Delsarte–Yudin and Cohn–Woo three-point bounds for 10 axes on ℝP³ with the frame potential (1 − r²)⁴

N = 10 undirected axes in ℝ⁴ act as classical particles. Two at an angle θ have the distance r = sin θ. (As unit quaternions they are orientations of a rigid body, and θ is half the rotation angle.) The energy E sums (1 − r²)⁴ over all 45 pairs, and E₀ is its minimum.

Bounds are rounded outwards (lower ones down, upper ones up). The percentages that pairs and triples leave or close come from the printed bounds, and shares of the slack are rounded so that they add up.

With t = cos²θ, a pair has f(t) = t⁴. The zonal polynomials of ℝP³ are P₁ = (4t − 1)/3, P₂ = (16t² − 12t + 1)/5, P₃ = (64t³ − 80t² + 24t − 1)/7, P₄ = (256t⁴ − 448t³ + 240t² − 40t + 1)/9, … By the addition theorem, each structure factor S_k = 1 + (1/5) Σ_pairs P_k(t) is a sum of squares. For h = Σ c_k P_k,
E = 50 c₀ − 5 h(1) + Σ_pairs (f − h) + 5 Σ_(k≥1) c_k S_k,
so E₀ ≥ 50 c₀ − 5 h(1) if h ≤ f and c₁, c₂, … ≥ 0.

Where should h touch f? The uniform moments are ⟨t^j⟩ = 1/4, 1/8, … If S₁ to S_m vanished, a particle's 9 partners would have Σ t^j = 10⟨t^j⟩ − 1 = 3/2, 1/4, … up to j = m. Rule m, the Gauss or Radau quadrature for these sums, puts w partners at each root t of a polynomial. As f's derivatives are nonnegative, its Hermite interpolant there is an h ≤ f. Each has c_k ≥ 0, and proves E₀ ≥ 5 Σ w f. The last column is the rule's own 1 + Σ w P_(m+1)(t), which no real configuration can make negative. All entries are calculated from the unrounded t and w.
m | polynomial | t (w) | f(t) | lower bound | S_(m+1)
1 | 6t − 1 | 1/6 (9) | 0.0007716 | 0.0347 | 0
The rule for m = 2 is the same. Rule 1 has S₃ = 2.4, S₄ = 0.12, S₅ = 1.1, S₆ = 1.5, S₇ = 0.34, and nothing negative up to k = 12, so by duality those degrees add nothing.

The tangent at t = 0.17 is, to 5 decimals,
h = 0.00084 + 0.01965(t − 0.17)
= −0.00251 + 0.01965t
= 0.00241 + 0.01474 P₁.
Here f − h = (t − 0.17)² f⁽²⁾(ξ)/2 ≥ 0, h(1) = 0.01715 and E₀ ≥ 0.034.

Rule 1 needs equiangular axes with Σ_z (x·z)(z·y) = (5/2) x·y. Among the 8 triangles on a pair, positive minus negative products of cosines would number (1/2)/√t = 1.2247, so 4.6124 would be positive, which isn't an integer. About one particle, each of its partners would see others at azimuthal cosines 0.29 (×4.612), −0.69 (×3.388), so (from the unrounded values) their structure factors on S² would start 0, 0, 0, 0, 3.78, 1.19, −0.71, first negative at k = 7.

For three distinct particles x, y, z let u = x·y, v = x·z, p = y·z − uv and q = (1 − u²)(1 − v²). The zonal polynomials of the azimuths about x become Q₀ = 1, Q₁ = p, Q₂ = (3p² − q)/2, Q₃ = (5p³ − 3pq)/2, Q₄ = (35p⁴ − 30p²q + 3q²)/8, Q₅ = (63p⁵ − 70p³q + 15pq²)/8, … Averaged over triples, for i, j of the parity of k, M_k[i, j] = 8⟨u^i v^j Q_k⟩ + ⟨u^(i+j) (1 − u²)^k⟩ is positive semidefinite, by the same addition theorem, and the Gram determinant requires q ≥ p². A semidefinite program adds this up to total degree D, and interval arithmetic verifies its bound.
D | moments | nearest shells t (w) with w > 0.06, uncertified | lower bound | seconds
8 | 14 | 0.17 (9) | no gain | 0.3
12 | 33 | 0.17 (9) | no gain | 0.5
16 | 63 | 0 (0.5), 0.17 (3.6), 0.18 (4.9) | 0.04237 | 2.5
20 | 107 | 0.01 (0.6), 0.18 (8.4) | 0.04303 | 6.3

The best of 1000 numerical descents has, numerically, 2 kinds of site (6 + 4). Its pairs lie at t = 0.024 (×3), 1/9 (×6), 0.178 (×12), 0.193 (×24), where f = 3.496×10⁻⁷, 0.0001524, 0.001006, 0.001378 (at the unrounded t). Its verified energy gives 0.04303 ≤ E₀ ≤ 0.04606. Pairs alone leave 25% of the upper bound. Triples close 0% of that at D = 8, 0% at D = 12, 67.5% at D = 16 and 73.3% at D = 20, leaving 6.6%.

At D = 16 the gain over pairs (uncertified) falls to 66% without M₁ and 87% without M₃. It stays above 95% without any one of q ≥ p², M₀, M₂, M₄ and M₅. These tests don't cover the other constraints. At D = 20, S₁ to S₃ are 0.0010, 0.053, 2.2 in the relaxed optimum and 0.00018, 0.062, 2.2 in the trial. On the trial, the certificate's slack comes from M₂ (35%), M₃ (29%), M₁ (19%), penalized triangles (13%) and smaller terms (4%). No pair's slack can exceed the gap, so interval bounds on it show that a ground state has every r ≥ 0.22.